A lower bound from overlapping impurity models for benzothiophene in the Hubbard model

The molecule is C₈H₆S, with the SMILES c1ccc2sccc2c1. Its nine heavy atoms, numbered in that order, have one π orbital each, and the 10 bonds are 1–2–…–9, 1–9 and 4–8. The Hamiltonian is H = −t Σ hᵢⱼ + Σ εᵢnᵢ + U Σ nᵢ↑nᵢ↓, where hᵢⱼ = Σσ (c†ᵢσ cⱼσ + h.c.) hops along a bond. Here t = 1 and U = 3, so energies are in units of t. The site energy εᵢ is −2.5 on sulfur 5, and 0 elsewhere.

We bound E₀, the lowest energy of this finite lattice model with 10 π electrons, by writing H as small impurity models plus free electrons.

Bounds are rounded outwards (lower ones down, upper ones up). Gaps and their percentages come from the printed numbers.

The Hückel levels are −3.269, −1.950, −1.356, −0.888, −0.615, 0.834, 1.123, 1.470 and 2.154, so 10 free electrons close a shell below a gap of 1.449. The best determinant found, which breaks spin symmetry with |n↑ − n↓| up to 0.57, gives −7.628 and a Lanczos vector of spin 0 over 15,876 determinants gives E₀ ≤ −8.665. The difference, 1.037, serves as the correlation energy.

Let P be the spin-summed density matrix of free electrons at a temperature τ, with the two-electron atom 5 raised by U/2. For τ = 0.7, the best of seven tried for single atoms, the chemical potential is 0.20 and the occupations, each rounded from its full value, are 1.96, 1.88, 1.79, 1.61, 1.47, 0.55, 0.38, 0.26 and 0.11. In P, atom i is tied to just one other orbital, its bath fᵢ ∝ Σ Pᵢⱼcⱼ over j ≠ i. Since 3n↑n↓ = 1.5(n − 1)² + 1.5(n − 1), we take from H, for each atom, the two-orbital piece 1.5(nᵢ − 1)² − vΣσ(c†ᵢσfᵢσ + h.c.) + a(nᵢ − 1) + b(Σσ f†ᵢσfᵢσ − 1), with fᵢ normalized. What remains has no interaction, and the lowest energies of all the parts add up to a lower bound, although the fᵢ overlap. A piece's lowest energy is taken over all electron numbers. Below, fᵢ is row i of 100P, rounded and without its smallest entries; v, a and b are tuned; and the slack is the piece's mean in the trial state less its bound.

atom | fᵢ ∝ | v | a | b | energy ≥ | slack
1 | 50c₂ + 50c₉ − 9c₄ − 5c₇ | 0.6 | −0.53 | −0.3 | −0.6709 | 0.071
2 | 50c₁ + 50c₃ − 9c₈ − 4c₅ | 0.58 | −0.58 | −0.42 | −0.6362 | 0.076
3 | 50c₂ + 46c₄ − 10c₉ − 6c₅ − 4c₆ − 3c₇ | 0.53 | −0.52 | −0.23 | −0.5573 | 0.083
4 | 46c₃ + 43c₈ + 41c₅ − 10c₆ − 9c₁ − 6c₇ | 0.73 | −0.37 | −0.31 | −0.8918 | 0.086
5 | 44c₆ + 41c₄ − 10c₇ − 9c₈ − 6c₃ − 4c₂ | 0.64 | −2.66 | −0.28 | −1.4967 | 0.021
6 | 51c₇ + 44c₅ − 10c₄ − 5c₈ − 4c₃ − 4c₉ | 0.57 | −0.48 | −0.42 | −0.6184 | 0.057
7 | 51c₆ + 46c₈ − 10c₅ − 6c₄ − 5c₁ − 3c₃ | 0.64 | −0.44 | −0.21 | −0.7395 | 0.069
8 | 46c₇ + 46c₉ + 43c₄ − 9c₂ − 9c₅ − 5c₆ | 0.8 | −0.41 | −0.3 | −1.0185 | 0.096
9 | 50c₁ + 46c₈ − 10c₃ − 4c₆ | 0.54 | −0.66 | −0.37 | −0.5760 | 0.087

The 9 pieces add up to at least −7.2053. H's one-body matrix less theirs has eigenvalues e = −0.009, 0.611, 0.745, 0.751, 0.754, 0.757, 0.759, 1.044 and 1.579, and the remainder is Σ e(n − 1) over those orbitals, plus Σεᵢ + (U/2)(10 − 9) = −1. With 10 electrons Σ e(n − 1) is at least −1.288, so E₀ ≥ −1 − 1.288 − 7.2053 = −9.4933. The 9 pieces' slacks add up to 0.646, which is 78% of the 0.8283 between this and the upper bound. The pieces take so much hopping that the gap at the Fermi level shrinks from 1.449 to almost nothing in the remainder.

With P unrounded, τ sets how far the baths reach. A piece can also be a bond with its baths (orthogonalized to it and each other), any one-body terms and tuned shares of U. Each bound is found and verified in about 0.2 s for atoms and 0.8 s for bonds, and gaps are shares of the correlation energy.

τ | neighbours' share of Σ Pᵢⱼ², i ≠ j | E₀ ≥ from 9 atoms | gap | E₀ ≥ from 10 bonds | gap
0.1 | 86% | −9.691 | 99% | −9.135 | 45%
0.2 | 87% | −9.657 | 96% | −9.106 | 43%
0.3 | 89% | −9.589 | 89% | −9.048 | 37%
0.5 | 94% | −9.489 | 79% | −8.964 | 29%
0.7 | 97% | −9.470 | 78% | −8.935 | 26%
1 | 98% | −9.526 | 83% | −8.926 | 25%
2 | 99.8% | −9.678 | 98% | −9.032 | 35%

At τ = 1, the 13 connected triples with their baths (up to six orbitals, 44 s) give E₀ ≥ −8.776, a gap of 11%. Without baths, the bounds and gaps are −13.156 (433%) for atoms, −11.629 (286%) for bonds, −9.958 (125%) for triples and −9.235 (55%) for connected sets of four. At best, −8.776 ≤ E₀ ≤ −8.665.